A moment bootstrap for the Hubbard model on the sawtooth chain at n = 1

Spin-½ electrons move on an infinite one-dimensional lattice with sites A and B in each cell. Each cell's bonds, with the far end's cell offset in brackets, are of two types:
  α (base): A–A(1), with t = 1
  β (teeth): A–B, B–A(1), with t = 1.5
Coordination numbers are 4 for A, and 2 for B.

  H = −Σ_bonds t T_ij + Σ_sites U d_i,

with T_ij = Σ_σ (c†_iσ c_jσ + h.c.), n_i = n_i↑ + n_i↓ and d_i = n_i↑ n_i↓. Here U = 8. There is n = 1 electron per site, and e is the ground-state energy per site. Which families of operators raise the lower bound on e most?

Bounds on e are rounded outwards (lower ones down, upper ones up). Gaps and percentages come from the rounded bounds.

For any operators O_a, the matrix ⟨O_a† O_b⟩ is positive semidefinite. The expectation values (moments) of a ground state averaged over the symmetries of H obey this. So the least energy of all symmetric moments that do, and that have the given density, is a lower bound, which a sum of squares certifies. Sites are named by position, so B1 is site B of cell 1. The equations of motion
  [c↑(A1), H] = −[c↑(A0) + c↑(A2)] − 1.5 [c↑(B0) + c↑(B1)] + 8 n↓(A1) c↑(A1),
  [c↑(B0), H] = −1.5 [c↑(A0) + c↑(A1)] + 8 n↓(B0) c↑(B0)
suggest which O to try.

Positive density matrices on single bonds, kept throughout, give e ≥ −2.4722. At that optimum the amplitudes g = ⟨c†_i↑ c_j↑⟩ around site A have Σg² = 4 × 0.4472² ≈ 0.800, above Pauli's limit ⟨n↑⟩(1 − ⟨n↑⟩) = 0.500 × 0.500 ≈ 0.250. Operators are taken from windows: those of radius 0 to 5, counted in bonds, around the site B0 hold 1, 3, 7, 11, 15 and 19 sites. Taking as O every c_i and c†_i in the largest window gives −1.7097. That optimum has Σg² = 2 × 0.197² + 2 × 0.274² ≈ 0.228. The site is empty, spin up, spin down or doubly occupied with probabilities 0.046, 0.459, 0.459 and 0.036, for which Cauchy–Schwarz allows 0.459(√0.046 + √0.036)² ≈ 0.075, so no state has these moments. Adding b_iσ = (2n_i,−σ − 1)c_iσ gives −0.9891. With windows of radius 0, 1, 2, 3 and 5 this bound is −2.4722, −1.1429, −0.9942, −0.9892 and −0.9891.

Upper bounds come from trial states. Uncorrelated sites, filled at random so as to minimize just the on-site terms, have energy 0. A Hartree–Fock state (local spins up to 0.43, hardly any net spin) gives e ≤ −0.5553. Matrix-product states of bond dimension 16, 40 and 100 give e ≤ −0.7271, −0.7280 and −0.7281. A gap is the distance from a lower bound to −0.7281, relative to the energy 0.7281 gained over the uncorrelated sites.

Each round now tries every remaining family and keeps the best. One-site operators fill the window of radius 2, and the others that of radius 1, which has 3 bonds. Here a pair i, j is a bond; a triple i, j, k is any three connected sites; ñ_i = n_i − 1; S is the spin. Adjoints and all spin components are included. The 3-site ρ is the density matrix of the sites A0 B0 A1, B0 A1 B1, A0 A1 B1 and A0 A1 A2. A ground state also has ⟨[H, O]⟩ = 0, which is tried for number-conserving O of low degree whose equation needs no new moments. Each entry is the rise of the rounded lower bound, in percent of the distance 0.2610 from −0.9891 to the upper bound, and 0 stands for anything under 0.05.
family | new moments at first | round 1 | round 2 | round 3 | round 4 | round 5 | round 6
{n_i, n_i², S_i, c†_i c_j} | 52 | 15.7 | 0.5 | 0.3 | 0.4 | 0 | 0
{c_i c_i, c_i c_j} | 18 | 1.6 | 0 | 0 | 0 | 0 | 0
ñ_i c_j | 103 | 9.8 | 4.0 | 1.5 | 1.8 | kept | kept
S_i c_j | 104 | 49.3 | kept | kept | kept | kept | kept
c†_i c_j c_j | 106 | 6.7 | 2.6 | 1.3 | 1.1 | 1.3 | kept
S_i S_j | 2 | 0 | 0 | 1.7 | 0 | 0 | 0
ñ_i ñ_j | 2 | 0 | 0 | 0 | 0 | 0 | 0
{c†_i b_j, b†_i b_j} | 26 | 10.8 | 0.1 | 0.1 | 0 | 0 | 0
S_i b_j | 104 | 32.6 | 14.3 | kept | kept | kept | kept
c†_i c_j c_k | 109 | 10.8 | 4.5 | 2.8 | 1.0 | 0.5 | 0.7
ñ_i ñ_j c_k | 65 | 0 | 0.1 | 0.1 | 0.5 | 0.2 | 0.1
3-site ρ | 210 | 44.7 | 8.5 | 3.9 | kept | kept | kept
⟨[H, O]⟩ = 0 | 0 | 0 | 0.4 | 0.2 | 0.8 | 1.1 | 0.9
Once S_i b_j is in, the gain from S_i S_j grows from 0% to 1.7%. Once 3-site ρ is in, the gain from ⟨[H, O]⟩ = 0 grows from 0.2% to 0.8%. Most of what 3-site ρ offered in round 1 is also supplied by S_i c_j.

In the ladder each row adds to those above it. The last columns are some uncertified means at one optimum. Sums and limits use their unrounded values.
added | moments | largest matrix | seconds for this solve alone | lower bound | gap | d_i on A | d_i on B | T_ij on α | T_ij on β | S_i·S_j on α | Σg² | its Cauchy–Schwarz limit
bonds only | 22 | 4 | <0.1 | −2.4722 | 240% | 0.138 | 0.138 | 1.789 | 1.789 | −0.543 | 0.800 | 0.200
c_i | 46 | 19 | <0.1 | −1.7097 | 135% | 0.036 | 0.046 | 0.786 | 1.097 | −0.593 | 0.228 | 0.075
b_i | 102 | 38 | <0.1 | −0.9891 | 36% | 0.079 | 0.065 | 0.491 | 0.879 | −0.390 | 0.127 | 0.137
S_i c_j | 206 | 44 | 0.1 | −0.8605 | 18% | 0.082 | 0.078 | 0.375 | 0.877 | −0.001 | 0.114 | 0.139
S_i b_j | 306 | 50 | 0.2 | −0.8233 | 13% | 0.086 | 0.079 | 0.345 | 0.872 | 0.016 | 0.110 | 0.144
3-site ρ | 472 | 50 | 0.3 | −0.8131 | 12% | 0.087 | 0.079 | 0.318 | 0.878 | 0.053 | 0.109 | 0.144
ñ_i c_j | 552 | 56 | 0.5 | −0.8083 | 11% | 0.086 | 0.078 | 0.303 | 0.876 | 0.052 | 0.107 | 0.142
c†_i c_j c_j | 632 | 62 | 0.6 | −0.8048 | 11% | 0.085 | 0.078 | 0.295 | 0.873 | 0.056 | 0.106 | 0.141
⟨[H, O]⟩ = 0 | 632 | 62 | 0.4 | −0.8025 | 10% | 0.082 | 0.075 | 0.278 | 0.863 | 0.057 | 0.103 | 0.138
all the others at once | 826 | 71 | 0.9 | −0.7985 | 9.7% | 0.083 | 0.075 | 0.249 | 0.871 | 0.078 | 0.103 | 0.137
A spin with four neighbours has Σ_j S_i·S_j ≥ −1.5. In the row 'b_i', site A holds a spin with probability 0.836, which allows −1.254, yet the sum is −1.884. The later rows respect this to 0.01 at that site.

From the bound −0.8025 after round 6, leaving out c_i costs 0.0688; b_i costs 0.0398; S_i c_j costs 0.0152; S_i b_j costs 0.0124; 3-site ρ costs 0.0095; ñ_i c_j costs 0.0058; c†_i c_j c_j costs 0.0028; ⟨[H, O]⟩ = 0 costs 0.0023.

The gap 0.0704 of the best bound splits among the terms of H by the difference of their uncertified means:
term | coefficient per site | mean in the bound | in the best trial state | part of the gap
d_i on A | 4 | 0.0831 | 0.0838 | 0.003
d_i on B | 4 | 0.0752 | 0.0706 | −0.018
T_ij on α bonds | −0.5 | 0.2494 | 0.1685 | 0.040
T_ij on β bonds | −1.5 | 0.8712 | 0.8409 | 0.045

Result: −0.7985 ≤ e ≤ −0.7281, a gap of 9.7%. The best mean-field energy found, −0.5553, is too high by 0.1728 to 0.2432.